Ising model on the ABC-stacked triangular lattice: how to share the energy among clusters

The infinite ABC-stacked triangular lattice consists of the integer points (x, y, z) with x − y ≡ z mod 3, with metric R² = x² + xy + y² + 4z². Each site has a spin σ = ±1, and H = Σ J σᵢσⱼ, counting each pair once, with couplings labelled by symmetry class.

class | R² | example | pairs per site
1 | 3 | (0,0,0) to (1,1,0) | 3
2 | 5 | (0,0,0) to (1,0,1) | 3
3 | 8 | (0,0,0) to (0,2,1) | 3
4 | 9 | (0,0,0) to (3,0,0) | 3

Bound the ground-state energy per site, E₀, for (J₁, J₂, J₃, J₄) = (4, −3, 1, 1), (6, 3, −2, 1) and (−8, 7, −3, 2).

With spatial averages C = ⟨σᵢσⱼ⟩, the energy per site is E = 3J₁C₁ + 3J₂C₂ + 3J₃C₃ + 3J₄C₄. If a cluster's energy ε averages to E over its symmetry images, then E₀ ≥ min ε. Equal shares divide each coefficient by the number of such terms in the cluster. Optimized shares, from a linear program, move weight between terms that are congruent under the lattice's symmetries. Consistent marginals also allow differences of congruent products that are not in H, which average to zero too. Every bound is checked exactly on all states. The clusters need not be nested, and a site's letter also stands for its value.

sites | cluster | terms in C₁, C₂, C₃, C₄ | states up to symmetry
7 | a (1,−2,0), b (2,−1,0), c (0,0,0), d (3,0,0), e (1,1,0), f (−1,2,0), g (1,0,1) | 9, 3, 3, 3 | 40
8 | a (2,−1,0), b (0,0,0), c (3,0,0), d (1,1,0), e (0,−1,1), f (−2,0,1), g (1,0,1), k (−1,1,1) | 10, 5, 4, 2 | 88
10 | a (2,−1,0), b (0,0,0), c (3,0,0), d (1,1,0), e (−1,2,0), f (2,2,0), g (0,3,0), k (1,0,1), l (2,1,1), m (0,2,1) | 15, 9, 6, 6 | 208
13 | a (2,0,−1), b (0,1,−1), c (1,2,−1), d (2,−1,0), e (0,0,0), f (3,0,0), g (1,1,0), k (−1,2,0), l (2,2,0), m (0,3,0), o (1,0,1), p (2,1,1), r (0,2,1) | 18, 18, 12, 6 | 828

The 7-site cluster can be checked by hand. The table below lists its states up to symmetry and a flip of all spins, with their sums of the terms in C₁, C₂, C₃, C₄, and their energies.
For (4, −3, 1, 1), equal shares for (C₁, C₂, C₃, C₄) are (4/3, −3, 1, 1), which gives ε₁ ≥ −19. Adding −(2/3)(ab + ac + bd + cf + de + ef) + (4/3)(bc + be + ce), which averages to 0, gives ε₁′ ≥ −11.
For (6, 3, −2, 1), equal shares are (2, 3, −2, 1), which gives ε₂ ≥ −24. Adding −(2/3)(ab + ac + bd + cf + de + ef) + (4/3)(bc + be + ce), which averages to 0, gives ε₂′ ≥ −16.
For (−8, 7, −3, 2), equal shares are (−8/3, 7, −3, 2), which gives ε₃ ≥ −30.

abcdefg | sums of its terms | 3ε₁ | 3ε₁′ | ε₂ | 3ε₂′ | 3ε₃
+++++++ | 9, 3, 3, 3 | 27 | 27 | 24 | 72 | −18
++++++− | 9, −3, −3, 3 | 63 | 63 | 18 | 54 | −90
+++++−+ | 5, 3, 1, 1 | −1 | 7 | 18 | 62 | 20
+++++−− | 5, −3, −1, 1 | 47 | 55 | 4 | 20 | −88
++++−++ | 1, 1, 3, 1 | 7 | −1 | 0 | −8 | −8
++++−+− | 1, −1, −3, 1 | 7 | −1 | 6 | 10 | 4
++++−−+ | 1, 1, 1, −1 | −5 | −13 | 2 | −2 | −2
++++−−− | 1, −1, −1, −1 | 7 | −1 | 0 | −8 | −26
+++−+−+ | 1, 3, −1, −1 | −29 | −13 | 12 | 52 | 58
+++−+−− | 1, −3, 1, −1 | 31 | 47 | −10 | −14 | −86
+++−−−+ | 1, 1, −1, −3 | −17 | −25 | 4 | 4 | 4
+++−−−− | 1, −1, 1, −3 | 7 | −1 | −6 | −26 | −56
++−+−++ | −3, −1, 3, −1 | 3 | 3 | −16 | −48 | −30
++−+−+− | −3, 1, −3, −1 | −33 | −33 | 2 | 6 | 66
++−−+++ | −3, 1, 1, 3 | −9 | −9 | −2 | −6 | 54
++−−++− | −3, −1, −1, 3 | 3 | 3 | −4 | −12 | 30
++−−+−+ | −3, 1, −1, 1 | −21 | −21 | 0 | 0 | 60
++−−+−− | −3, −1, 1, 1 | 3 | 3 | −10 | −30 | 0
+−−+−++ | −3, −3, 3, −3 | 15 | 39 | −24 | −48 | −84
+−−+−+− | −3, 3, −3, −3 | −57 | −33 | 6 | 42 | 96

For (4, −3, 1, 1), take σ = −1 only where x + z ≡ 0 mod 2 (2-site cell). Its moments (C₁, C₂, C₃, C₄) are (−1/3, 1/3, −1, −1/3), so E₀ ≤ −11. The table gives a lowest state of each cluster under equal shares, and its lower bounds. Gaps, in brackets, are relative to the ordering energy (a uniformly random configuration’s energy minus this one’s), 11. Consistent marginals gain nothing over optimized shares on these clusters. An entry “same” repeats the bound to its left.

sites | lowest state | equal | optimized
7 | +−−+−+− | −19 (73%) | −11
8 | +−−+−++− | −63/5 (15%) | −11
10 | ++−−−+++−− | −11 | same
13 | ++−−−+++−−−++ | −11 | same

So E₀ = −11. On 7 sites equal shares pick +−−+−+−, which, averaged over the cluster's symmetries, gives ⟨bc⟩ = 1 but ⟨ab⟩ = −1, although these are congruent.

For (6, 3, −2, 1), take σ = −1 only where y ≡ 0 mod 2 (2-site cell). Its moments are (−1/3, −1/3, 1, −1/3), so E₀ ≤ −16. Gaps, in brackets, are relative to the ordering energy, 16. Consistent marginals gain nothing over optimized shares on these clusters.

sites | lowest state | equal | optimized
7 | +−−+−++ | −24 (50%) | −16
8 | +−−++−−+ | −96/5 (20%) | −16
10 | ++−−−++−++ | −16 | same
13 | ++−++−−−++−++ | −16 | same

So E₀ = −16.

For (−8, 7, −3, 2), take σ = −1 only where z ≡ 0 mod 2 (2-site cell). Its moments are (1, −1, −1, 1), so E₀ ≤ −30. Gaps, in brackets, are relative to the ordering energy, 30. Consistent marginals gain nothing over optimized shares on these clusters.

sites | lowest state | equal | optimized
7 | ++++++− | −30 | same
8 | ++−+−+−− | −159/5 (6.0%) | −30
10 | +++++++−−− | −30 | same
13 | +++−−−−−−−+++ | −30 | same

So E₀ = −30. On 8 sites equal shares pick ++−+−+−−, which gives ⟨bf⟩ = 1 but ⟨ae⟩ = −1.

The linear programs for the two largest clusters took 0.09 s on 10 sites and 0.3 s on 13 sites.